Quantum bond vibrations in an acyclic C₁₃H₁₅⁻ skeleton

In a Su–Schrieffer–Heeger model without Coulomb terms, 14 π electrons in all, each of spin ½, move on 13 carbon atoms, bonded along 1–2–3–4–5–6–7, 2–13, 3–12, 4–10–11, 5–8–9. The one-electron matrix h has −t on each of the 12 bonds, and each t is the coordinate of its own untruncated oscillator, with the potential (t − 1)²/κ and the quantum ω. In units of an unstrained bond's hopping, κ = 0.5 and ω = 0.05. Enclose the ground energy E, counted from the free oscillators' zero-point energy.

Bounds are rounded outwards (lower ones down, upper ones up), and both terms of a bond's energy are rounded so as to lower it. The tables' gaps come from the printed numbers.

At t = 1, det(x + h) = x(x − 1)(x + 1)(x¹⁰ − 11x⁸ + 40x⁶ − 56x⁴ + 26x² − 2). The occupied Hückel levels are −2.277, −1.796, −1.339, −1.000, −0.837, −0.308, 0, which before rounding give −15.116. A Lewis structure that doubles 2–13, 3–12, 4–5, 6–7, 8–9, 10–11, at t = 1.5, gives E ≤ −6·2.5 = −15.

At any geometry the electrons' energy is at least −tr|X| + μ, with X = h − μ, and tr|X| ≤ tr(A + XA⁻¹X)/2 for every matrix A > 0. That is quadratic in the t's, so H lies above a set of softened harmonic oscillators. For μ = 0 and a diagonal A, each atom adds −A/2. A bond gains −ct², with c the mean of 1/A on its two atoms, and its ground energy is −c/(1 − κc) + (ω/2)(√(1 − κc) − 1).
A = 1.9, as in McClelland's bound, gives E ≥ −13·0.95 − 12(0.7143 + 0.0036) = −20.9648. Better, take A = 1.4 on the six atoms with one bond, 2 on the three atoms with two bonds and 2.3 on the four atoms with three bonds:
three bonds of type 1–2: c = 17/28, 1 − κc = 39/56, energy −0.8718 − 0.0042
three bonds of type 1–3: c = 185/322, 1 − κc = 459/644, energy −0.8062 − 0.0039
three bonds of type 2–3: c = 43/92, 1 − κc = 141/184, energy −0.61 − 0.0032
three bonds of type 3–3: c = 10/23, 1 − κc = 18/23, energy −0.5556 − 0.0029
So E ≥ −(6·1.4 + 3·2 + 4·2.3)/2 − 3·0.876 − 3·0.8101 − 3·0.6132 − 3·0.5585 = −20.3734.

From above, relaxing the bonds to t = 1 + κp, with p the bond order, moves the levels to −2.89, −2.32, −1.80, −1.46, −1.23, −0.52, 0, at an elastic cost of 2.682. From the unrounded levels, that determinant gives E ≤ −17.758, and mixing in states with one phonon and one electron–hole pair gives E ≤ −17.772 (20 ms). The unrounded levels' HOMO–LUMO gap goes from 0.308 to 0.523. The tables give upper minus lower bound relative to the upper bound's gain over Hückel, here 2.656. The choice A = |X|, with μ at the Fermi level, makes the inequality exact at one geometry. At the relaxed one its diagonal is 1.03, 2.15, 2.05, 1.90, 1.92, 1.80, 1.32, 1.80, 1.32, 1.80, 1.32, 1.24, 1.03. The first two rows are worked above, and the last bound is a separate certificate with a full matrix A.
A | E ≥ | gap
a number | −20.9648 | 120%
by number of bonds | −20.3734 | 98%
|X| with every t ≈ 1.31 | no bound: the oscillators are unstable | undefined
|X| at the relaxed geometry | no bound: the oscillators are unstable | undefined
optimized (20 ms) | −17.850 | 2.9%

The optimized A leaves frequencies of 0.28, 0.58, 0.62, 0.63, 0.63, 0.70, 0.80, 0.84, 0.84, 0.85, 0.87, 0.88 times ω. Against the determinant it loses 0.092, 4.4% of that in the potential's minimum and 95.6% in zero-point energy, while the phonon admixture gains 0.014. Uncertified:
bonds | Hückel p | relaxed t | mean t in the lower bound
1–2, 2–13 | 0.66 | 1.34 | 1.33
2–3 | 0.35 | 1.15 | 1.15
3–4 | 0.42 | 1.19 | 1.19
3–12 | 0.82 | 1.43 | 1.43
4–5 | 0.64 | 1.36 | 1.34
4–10 | 0.46 | 1.20 | 1.21
5–6, 5–8 | 0.45 | 1.20 | 1.20
6–7, 8–9 | 0.88 | 1.46 | 1.45
10–11 | 0.88 | 1.45 | 1.45

one change | range of relaxed t | E ≥, relaxed A | E ≥, optimized A | E ≤ | gap
ω = 0.03 | as above | unstable | −17.814 | −17.766 | 1.8%
ω = 0.3 | as above | unstable | −18.242 | −17.833 | 15%
ω = 0.5 | as above | unstable | −18.521 | −17.874 | 23%
ω = 1 | as above | unstable | −19.155 | −17.956 | 42%
κ = 0.1 | 1.03 to 1.09 | −15.659 | −15.659 | −15.641 | 3.4%
κ = 0.2 | 1.07 to 1.18 | −16.204 | −16.203 | −16.169 | 3.2%
κ = 0.3 | 1.10 to 1.27 | −16.751 | −16.750 | −16.700 | 3.2%
κ = 1.2 | 1.31 to 2.13 | unstable | −21.798 | −21.605 | 3.0%
κ = 1.5 | 1.36 to 2.43 | unstable | −23.541 | −23.281 | 3.2%